The band edge of a layered potential

(a) A particle on the line has H = −d²/dx² + V (ħ²/2m = 1). V is periodic, and each period has layers of widths w = (1/4, 1/4, 1/2, 1/2) and heights h = (0, 2, 8, 4). Enclose the bottom E₀ of the spectrum.
(b) As in (a), with h = (0, 4, 8, 4).
(c) As in (a), with h = (0, 6, 8, 4).

Bounds are rounded outwards (lower ones down, upper ones up), the free gap is rounded down, and the rank-one test's sum is rounded up. Percentages come from the rounded numbers as printed.

(a) The bottom belongs to a periodic function, and H ≥ V + W′ − W² for any W. The mean of V is μ = (1/2 + 4 + 2)/(3/2) = 13/3, an upper bound. With W′ = μ − V, W passes the interfaces at 0, 13/12, 5/3, −1/6, 0 plus a constant, so centring it gives E₀ ≥ 13/3 − (11/12)² = 503/144 > 3.4930.

On one period −d²/dx² ≥ Δ(1 − |1⟩⟨1|), with Δ ≤ 4π²/(Σw)², the free gap, and |1⟩ the normalized constant. By Cauchy–Schwarz, H ≥ E if E < Δ and Σw/(h + Δ − E) ≤ Σw/Δ. Here 16π²/9 > 17 = Δ, and E = 23/6 passes the rank-one test: 3/158 + 3/182 + 3/127 + 3/103 ≤ 0.08822 ≤ 3/34. So E₀ ≥ 23/6 > 3.8333.

For an upper bound let g be periodic with mean zero and g″ = V − μ, so that ∫Vg = −∫g′². At depth t in each layer, the first-order correction is
  g = 25/144 + 13t/24 − 13t²/6: ∫g′² = 169/6912, ∫g² = 10669/1105920
  g = 25/144 − 13t/24 − 7t²/6: ∫g′² = 1249/6912, ∫g² = 2849/1105920
  g = −5/144 − 9t/8 + 11t²/6: ∫g′² = 559/3456, ∫g² = 31/2160
  g = −5/36 + 17t/24 − t²/6: ∫g′² = 679/3456, ∫g² = 151/34560
In all ∫g′² = 649/1152, ∫g² = 17111/552960 and ∫(V − μ)g² = 139/41472. So 1 + g gives E₀ ≤ 13/3 + (−649/1152 + 139/41472)/(3/2 + 17111/552960) < 3.9676.

So 3.8333 ≤ E₀ ≤ 3.9676, a gap of 36% of the depth below V's mean (0.368). Numerically (uncertified) E₀ ≈ 3.96534. On the same scale the lower bounds 3.4930 and 3.8333 miss it by 128% and 36%, and the upper bounds 4.3334 and 3.9676 by 100% and 0.61%.

(b) The mean of V is μ = (1 + 4 + 2)/(3/2) = 14/3, an upper bound. With W′ = μ − V, W passes the interfaces at 0, 7/6, 4/3, −1/3, 0 plus a constant, so centring it gives E₀ ≥ 14/3 − (5/6)² = 143/36 > 3.9722.

Here 16π²/9 > 17 = Δ, and E = 21/5 passes the rank-one test: 5/256 + 5/336 + 5/208 + 5/168 ≤ 0.088213 ≤ 3/34. So E₀ ≥ 21/5 = 4.2.

At depth t in each layer, the first-order correction is
  g = 13/72 + 5t/12 − 7t²/3: ∫g′² = 61/1728, ∫g² = 2359/276480
  g = 5/36 − 3t/4 − t²/3: ∫g′² = 301/1728, ∫g² = 13/10240
  g = −5/72 − 11t/12 + 5t²/3: ∫g′² = 103/864, ∫g² = 23/1728
  g = −1/9 + 3t/4 − t²/3: ∫g′² = 151/864, ∫g² = 41/8640
In all ∫g′² = 145/288, ∫g² = 3851/138240 and ∫(V − μ)g² = 7/12960. So 1 + g gives E₀ ≤ 14/3 + (−145/288 + 7/12960)/(3/2 + 3851/138240) < 4.3375.

So 4.2000 ≤ E₀ ≤ 4.3375, a gap of 42% of the depth below V's mean (0.331). Numerically (uncertified) E₀ ≈ 4.33582. On the same scale the lower bounds 3.9722 and 4.2000 miss it by 110% and 41%, and the upper bounds 4.6667 and 4.3375 by 100% and 0.51%.

(c) The mean of V is μ = (3/2 + 4 + 2)/(3/2) = 5, an upper bound. With W′ = μ − V, W passes the interfaces at 0, 5/4, 1, −1/2, 0 plus a constant, so centring it gives E₀ ≥ 5 − (7/8)² = 271/64 > 4.234.

Here 16π²/9 > 17 = Δ, and E = 9/2 passes the rank-one test: 1/50 + 1/74 + 1/41 + 1/33 ≤ 0.088207 ≤ 3/34. So E₀ ≥ 9/2 = 4.5.

At depth t in each layer, the first-order correction is
  g = 3/16 + 7t/24 − 5t²/2: ∫g′² = 139/2304, ∫g² = 1673/221184
  g = 5/48 − 23t/24 + t²/2: ∫g′² = 403/2304, ∫g² = 1009/1105920
  g = −5/48 − 17t/24 + 3t²/2: ∫g′² = 109/1152, ∫g² = 109/8640
  g = −1/12 + 19t/24 − t²/2: ∫g′² = 181/1152, ∫g² = 199/34560
In all ∫g′² = 187/384, ∫g² = 4949/184320 and ∫(V − μ)g² = −37/7680. So 1 + g gives E₀ ≤ 5 + (−187/384 − 37/7680)/(3/2 + 4949/184320) < 4.678.

So 4.500 ≤ E₀ ≤ 4.678, a gap of 55% of the depth below V's mean (0.324). Numerically (uncertified) E₀ ≈ 4.6765. On the same scale the lower bounds 4.234 and 4.500 miss it by 137% and 54%, and the upper bounds 5.000 and 4.678 by 100% and 0.46%.